Interstitial ordering on the simple cubic lattice, with a hard core, V₃ and V₄

The infinite simple cubic lattice consists of the integer points (x, y, z), with metric R² = x² + y² + z². Each site has an occupation n = 0 or 1, and H = Σ V nᵢnⱼ, counting each pair once, with couplings labelled by symmetry class. No two particles may form a pair of class 1. The particles model guest atoms in the tetrahedral holes of an fcc metal, ignoring any lower symmetry of the host.

class | R² | example | pairs per site
1 | 1 | (0,0,0) to (1,0,0) | 3
3 | 3 | (0,0,0) to (1,1,1) | 4
4 | 4 | (0,0,0) to (2,0,0) | 3

Bound the least energy per site E₀ at each filling θ from 0 to close packing, for (V₃, V₄) = (1, 1), (−2, 1) and (−5, 4).

With spatial averages θ = ⟨n⟩ and P = ⟨nᵢnⱼ⟩, the energy per site is E = 4V₃P₃ + 3V₄P₄. An inequality that holds in every state of a small cluster can be averaged over all the cluster's symmetry images. That makes it a linear constraint on these moments in any configuration, periodic or not. Below, a, b, c, … are the values on a cluster's sites, in order, and brackets give the classes of their pairs. Coexisting domains of two structures attain the chord between their points (θ, E). Kanamori's method proves a chord to be E₀ by writing E minus the chord as a sum of nonnegative terms.

For (1, 1), E = 4P₃ + 3P₄. A search of periodic cells suggests these structures, with moments (θ, P₃, P₄):
I: the empty lattice; (0, 0, 0); E = 0
II: particles only where x + y − z ≡ 0 mod 4 (4-site cell); (1/4, 0, 0); E = 0
III: particles only where x + y − z ≡ 0 mod 3 (3-site cell); (1/3, 1/12, 0); E = 1/3
IV: particles only where x + y + z ≡ 0 mod 2 (2-site cell); (1/2, 0, 1/2); E = 3/2

Chord I–II is exact, as E = 4P₃ + 3P₄ ≥ 0.
On the tetrahedron a (−1,0,0), b (1,0,0), c (0,−1,1), d (0,1,1) [ac, ad, bc, bd in class 3; ab, cd in 4], the integer N = a+b+c+d has ⟨N⟩ = 4θ and ⟨N²⟩ = 4θ + 8P₃ + 4P₄, so (N−1)(N−2) ≥ 0 gives L₁ = 1 − 4θ + 4P₃ + 2P₄ ≥ 0.
Chord II–III is exact, as E − (4θ − 1) = L₁ + P₄ ≥ 0.
On the straight row a (0,0,0), b (1,0,0), c (2,0,0) [ab, bc excluded; ac in 4], (a+b+c−1)(a+b+c−2) ≥ 0 gives L₂ = 1 − 3θ + P₄ ≥ 0.
Chord III–IV is exact, as E − (7θ − 2) = L₁ + L₂ ≥ 0.
On (0,0,0), (2,0,0) [in class 4], L₃ = ⟨b(1−a)⟩ = θ − P₄ ≥ 0.
Also 1/2 − θ = (1/2)L₂ + (1/2)L₃, so IV is close-packed.

So at chemical potential μ the ground state has θ = 1/4 for 0 < μ < 4 and θ = 1/3 for 4 < μ < 7. A linear program at fixed θ also bounds E₀, starting from the range that the one-site moment leaves each term alone (Fréchet's inequalities). The table gives its bound at the θ of II, III and IV as larger clusters are admitted, and the worst gap there, relative to |E| = 3/2 of IV.

θ | 1/4 | 1/3 | 1/2 | gap
each term alone (Fréchet) | 0 | 0 | 0 | 100%
plus L on ≤ 3 sites | 0 | 0 | 3/2 | 22%
plus L on ≤ 4 sites | 0 | 1/3 | 3/2 | 0

For (−2, 1), E = −8P₃ + 3P₄. The candidates are:
I: θ = 0, E = 0
V: particles only at (0,0,0), with periods (1,1,1), (1,−1,1), (−1,1,1) (4-site cell); (1/4, 1/4, 1/4); E = −5/4
III: θ = 1/3, E = −2/3
IV: θ = 1/2, E = 3/2

On (0,0,0), (2,0,0), (1,1,1) [ac, bc in 3; ab in 4], (a+b−c)(a+b−c−1) ≥ 0 gives L₄ = θ − 2P₃ + P₄ ≥ 0.
Chord I–V is exact, as E + 5θ = L₃ + 4L₄ ≥ 0.
On the square a (0,0,0), b (1,0,0), c (0,1,0), d (1,1,0) [ab, ac, bd, cd excluded; ad, bc in a further class 2, with R² = 2], N = a+b+c+d has ⟨N⟩ = 4θ and ⟨N²⟩ = 4θ + 4P₂, so (N−1)(N−2) ≥ 0 gives 1 − 4θ + 2P₂ ≥ 0. On a (−1,0,0), b (0,0,0), c (1,0,0), d (0,1,1) [ab, bc excluded; bd in 2; ad, cd in 3; ac in 4], N = a+b+c−d has ⟨N⟩ = 2θ and ⟨N²⟩ = 4θ − 4P₃ + 2P₄ − 2P₂, so N(N−1) ≥ 0 gives θ − 2P₃ + P₄ − P₂ ≥ 0. Adding these two with weights 1 and 2 cancels P₂ and leaves L₅ = 1 − 2θ − 4P₃ + 2P₄ ≥ 0.
On a (−1,0,0), b (0,0,0), c (1,0,0), d (0,1,0), e (0,0,1), f (0,1,1), add these lines, whose means follow the arrows:
  a + c − f − 2(b + d + e) → −5θ
  −2(af + cf) → −4P₃
  ac → P₄
  3de + bf − (ad + ae + cd + ce) → 0, in class 2
Over 22 allowed states the least sum is −2, so L₆ = 2 − 5θ − 4P₃ + P₄ ≥ 0.
Chord V–III is exact, as E − (7θ − 3) = L₅ + L₆ ≥ 0.
Chord III–IV is exact, as E − (13θ − 5) = (1/3)L₁ + (7/3)L₆ ≥ 0.
So θ = 1/4 for −5 < μ < 7 and θ = 1/3 for 7 < μ < 13. At θ = 1/2 the linear program's bound, with Fréchet's inequalities always kept, drops from 3/2 to −1/2 without L₆. No other single L matters there.

For (−5, 4), E = −20P₃ + 12P₄. The candidates are:
I: θ = 0, E = 0
VI: particles only at (0,0,0), (1,1,1), with periods (2,2,0), (2,0,2), (0,2,2) (16-site cell); (1/8, 1/16, 0); E = −5/4
V: θ = 1/4, E = −2
III: θ = 1/3, E = −5/3
IV: θ = 1/2, E = 6

Chord I–VI is exact, as E + 10θ = 10L₄ + 2P₄ ≥ 0.
On a cluster of 18 sites, optimized weights (not listed), checked on all 2,021 allowed states, give L₇ = 1 + 12θ − 40P₃ + 24P₄ ≥ 0.
Chord VI–V is exact, as E − (−6θ − 1/2) = (1/2)L₇ ≥ 0.
On a (0,0,−1), b (1,0,−1), c (0,−1,0), d (1,−1,0), e (0,0,0), f (1,0,0), g (2,0,0), k (0,1,0), l (1,1,0), m (0,0,1), o (1,0,1), add:
  a + c + k + m − 2(e + f) → 0
  −3(ad + al + bc + bk + co + dm + ko + lm) → −24P₃
  5(bo + dl) + 3(am + ck) → 16P₄
  bg + dg + gl + go − (af + cf + fk + fm) → 0, in class 2
  ao + bm + cl + dk − (ag + cg + gk + gm) → 0, in a further class 5, with R² = 5
Over 210 allowed states the least sum is −2, so L₈ = 1 − 12P₃ + 8P₄ ≥ 0.
Chord V–III is exact, as E − (4θ − 3) = (4/5)L₆ + (7/5)L₈ ≥ 0.
Chord III–IV is exact, as E − (46θ − 17) = (7/3)L₁ + (22/3)L₆ ≥ 0.
So θ = 1/8 for −10 < μ < −6, θ = 1/4 for −6 < μ < 4 and θ = 1/3 for 4 < μ < 46. At θ = 1/2 the linear program's bound drops from 6 to 1 without L₆. No other single L matters there.

The searches whose results were kept took 2 s.